Ising chain, with J₁, J₃, J₄, K, L and h

An infinite chain has spins σ = ±1. The energy is the sum over i of w = J₁σᵢ₋₁σᵢ + J₃σᵢ₋₃σᵢ + J₄σᵢ₋₄σᵢ + Kσᵢ₋₃σᵢ₋₂σᵢ₋₁σᵢ + Lσᵢ₋₄σᵢ₋₂σᵢ − hσᵢ. Bound the least energy per site, E₀, over all sequences, for (J₁, J₃, J₄, K, L, h) = (2, 1, 2, 2, 1, 1) and (−1, 1, 2, −1, 2, 6).

A sequence is a walk v → v′ on 16 states, the last four symbols, and w(x) is the cost of appending x. For any function u, u(v′) − u(v) telescopes, so E₀ ≥ min [w + u(v′) − u(v)] over all steps. Any cycle's mean cost is an upper bound, and the best u reaches the minimum mean cycle.

For (2, 1, 2, 2, 1, 1), no step is cheaper than appending − to ++++, so E₀ ≥ −2 − 1 − 2 − 2 − 1 + 1 = −7. Let fₖ(v) = min [w + fₖ₋₁(v′)], with f₀ = 0, be the least cost of k steps from v.

v | w(+) | w(−) | f₁ | f₂ | f₃ | f₄ | f₅ | f₆ | f₇
++++ | 7 | −7 | −7 | −8 | −9 | −12 | −15 | −18 | −19
+++− | −1 | 1 | −1 | −2 | −5 | −8 | −11 | −12 | −15
++−+ | 1 | −1 | −1 | −2 | −7 | −8 | −11 | −14 | −15
++−− | 1 | −1 | −1 | −6 | −7 | −12 | −13 | −16 | −21
+−++ | 1 | −1 | −1 | −8 | −9 | −10 | −15 | −16 | −19
+−+− | 1 | −1 | −1 | −2 | −5 | −10 | −11 | −12 | −19
+−−+ | 3 | −3 | −3 | −8 | −9 | −10 | −17 | −18 | −19
+−−− | −5 | 5 | −5 | −6 | −11 | −12 | −15 | −20 | −21
−+++ | 1 | −1 | −1 | −6 | −7 | −8 | −11 | −14 | −17
−++− | −7 | 7 | −7 | −8 | −9 | −14 | −15 | −18 | −21
−+−+ | −1 | 1 | −1 | −2 | −9 | −10 | −11 | −16 | −17
−+−− | −1 | 1 | −1 | −4 | −9 | −10 | −11 | −18 | −19
−−++ | −5 | 5 | −5 | −6 | −11 | −12 | −13 | −16 | −19
−−+− | −5 | 5 | −5 | −6 | −7 | −14 | −15 | −16 | −21
−−−+ | 1 | −1 | −1 | −6 | −7 | −10 | −15 | −16 | −17
−−−− | −7 | 7 | −7 | −8 | −13 | −14 | −17 | −22 | −23

Cutting the walk into free pieces of k steps gives E₀ ≥ min fₖ/k = −7, −4, −13/3, −7/2, −17/5, −11/3, −23/7. Karp's algorithm finds the cycle (++−+−−+−), which gives E₀ ≤ −5/2, leaving gaps of 47%, 16%, 19%, 11%, 9.5%, 12%, 8.3%. Gaps are relative to the full range of the energy per site, from the minimum to the maximum mean cycle, 19/2. Take u = min [fₖ + (5/2)k] over k = 0 to 7. Then no excess Δ = w + u(v′) − u(v) + 5/2 is negative:

v | u | Δ(+) | Δ(−)
++++ | −9/2 | 19/2 | 0
+++− | 0 | 3/2 | 0
++−+ | 0 | 1/2 | 0
++−− | −7/2 | 5/2 | 0
+−++ | −3 | 11/2 | 0
+−+− | −3/2 | 7/2 | 0
+−−+ | −9/2 | 13/2 | 0
+−−− | −5 | 0 | 11/2
−+++ | −1 | 0 | 5/2
−++− | −9/2 | 0 | 21/2
−+−+ | −3/2 | 0 | 7/2
−+−− | −3 | 0 | 3/2
−−++ | −7/2 | 0 | 13/2
−−+− | −4 | 0 | 17/2
−−−+ | −5/2 | 5/2 | 0
−−−− | −7 | 0 | 19/2

Δ vanishes along −−+− → −+−+ → +−++ → −++− → ++−+ → +−+− → −+−− → +−−+ → −−+−, which repeats (++−+−−+−), so E₀ = (J₃ − J₁ − 2J₄)/2 = −5/2. No other cycle ties. A cheapest fault, …(++−+−−+−) ++−++−+−−+− (++−+−−+−)…, pays 1/2 on ++−+ → +−++. Now vary h ≥ 0 alone. As E₀ is concave, certificates at the crossings and limits (not shown) prove the whole table.

a ground state | E₀ | range
(++−+−−+−) | −5/2 | 0 ≤ h ≤ 3/2
(++−) | (−6 − h)/3 | 3/2 ≤ h ≤ 6
(++++−) | (−2 − 3h)/5 | 6 ≤ h ≤ 21
(+) | 8 − h | h ≥ 21

For (−1, 1, 2, −1, 2, 6), no step is cheaper than appending + to −+++, so E₀ ≥ −1 + 1 − 2 − 1 − 2 − 6 = −11.

v | w(+) | w(−) | f₁ | f₂ | f₃ | f₄ | f₅
++++ | −3 | 3 | −3 | −6 | −9 | −12 | −23
+++− | 1 | −1 | −1 | −6 | −15 | −26 | −37
++−+ | −5 | 5 | −5 | −8 | −19 | −22 | −25
++−− | −5 | 5 | −5 | −14 | −25 | −36 | −39
+−++ | −3 | 3 | −3 | −14 | −17 | −20 | −23
+−+− | −3 | 3 | −3 | −8 | −11 | −22 | −33
+−−+ | −9 | 9 | −9 | −20 | −31 | −34 | −37
+−−− | −5 | 5 | −5 | −14 | −25 | −36 | −39
−+++ | −11 | 11 | −11 | −14 | −17 | −20 | −23
−++− | −7 | 7 | −7 | −12 | −15 | −26 | −29
−+−+ | −5 | 5 | −5 | −8 | −19 | −22 | −25
−+−− | −5 | 5 | −5 | −14 | −25 | −36 | −39
−−++ | −11 | 11 | −11 | −22 | −25 | −28 | −31
−−+− | −11 | 11 | −11 | −16 | −19 | −30 | −33
−−−+ | −9 | 9 | −9 | −20 | −31 | −34 | −37
−−−− | −5 | 5 | −5 | −14 | −25 | −36 | −39

So E₀ ≥ min fₖ/k = −11, −11, −31/3, −9, −39/5. Karp's algorithm finds the cycle (++++−−), which gives E₀ ≤ −17/3, leaving gaps of 50%, 50%, 44%, 31%, 20%. Gaps are relative to the full range, 32/3. Take u = min [fₖ + (17/3)k] over k = 0 to 5. Then no excess Δ = w + u(v′) − u(v) + 17/3 is negative:

v | u | Δ(+) | Δ(−)
++++ | 0 | 8/3 | 0
+++− | −26/3 | 40/3 | 0
++−+ | −2 | 0 | 8
++−− | −40/3 | 0 | 32/3
+−++ | −8/3 | 0 | 8
+−+− | −14/3 | 16/3 | 0
+−−+ | −14 | 0 | 64/3
+−−− | −40/3 | 0 | 32/3
−+++ | −16/3 | 0 | 40/3
−++− | −10/3 | 0 | 8/3
−+−+ | −2 | 0 | 8
−+−− | −40/3 | 0 | 32/3
−−++ | −32/3 | 0 | 24
−−+− | −22/3 | 0 | 32/3
−−−+ | −14 | 0 | 64/3
−−−− | −40/3 | 0 | 32/3

Δ vanishes along ++−− → +−−+ → −−++ → −+++ → ++++ → +++− → ++−−, which repeats (++++−−), so E₀ = (J₁ − J₃ − J₄ + K − 3L − h)/3 = −17/3. No other cycle ties. A cheapest fault, …(++++−−) +++++−− (++++−−)…, pays 8/3 on ++++ → ++++. Now vary J₃ alone.

a ground state | E₀ | range
(+) | J₃ − 4 | J₃ ≤ −1
(++++−−) | (−16 − J₃)/3 | −1 ≤ J₃ ≤ 5
(++++−−−) | (−24 − 5J₃)/7 | 5 ≤ J₃ ≤ 29/3
(+++−−−) | (−2 − 3J₃)/3 | J₃ ≥ 29/3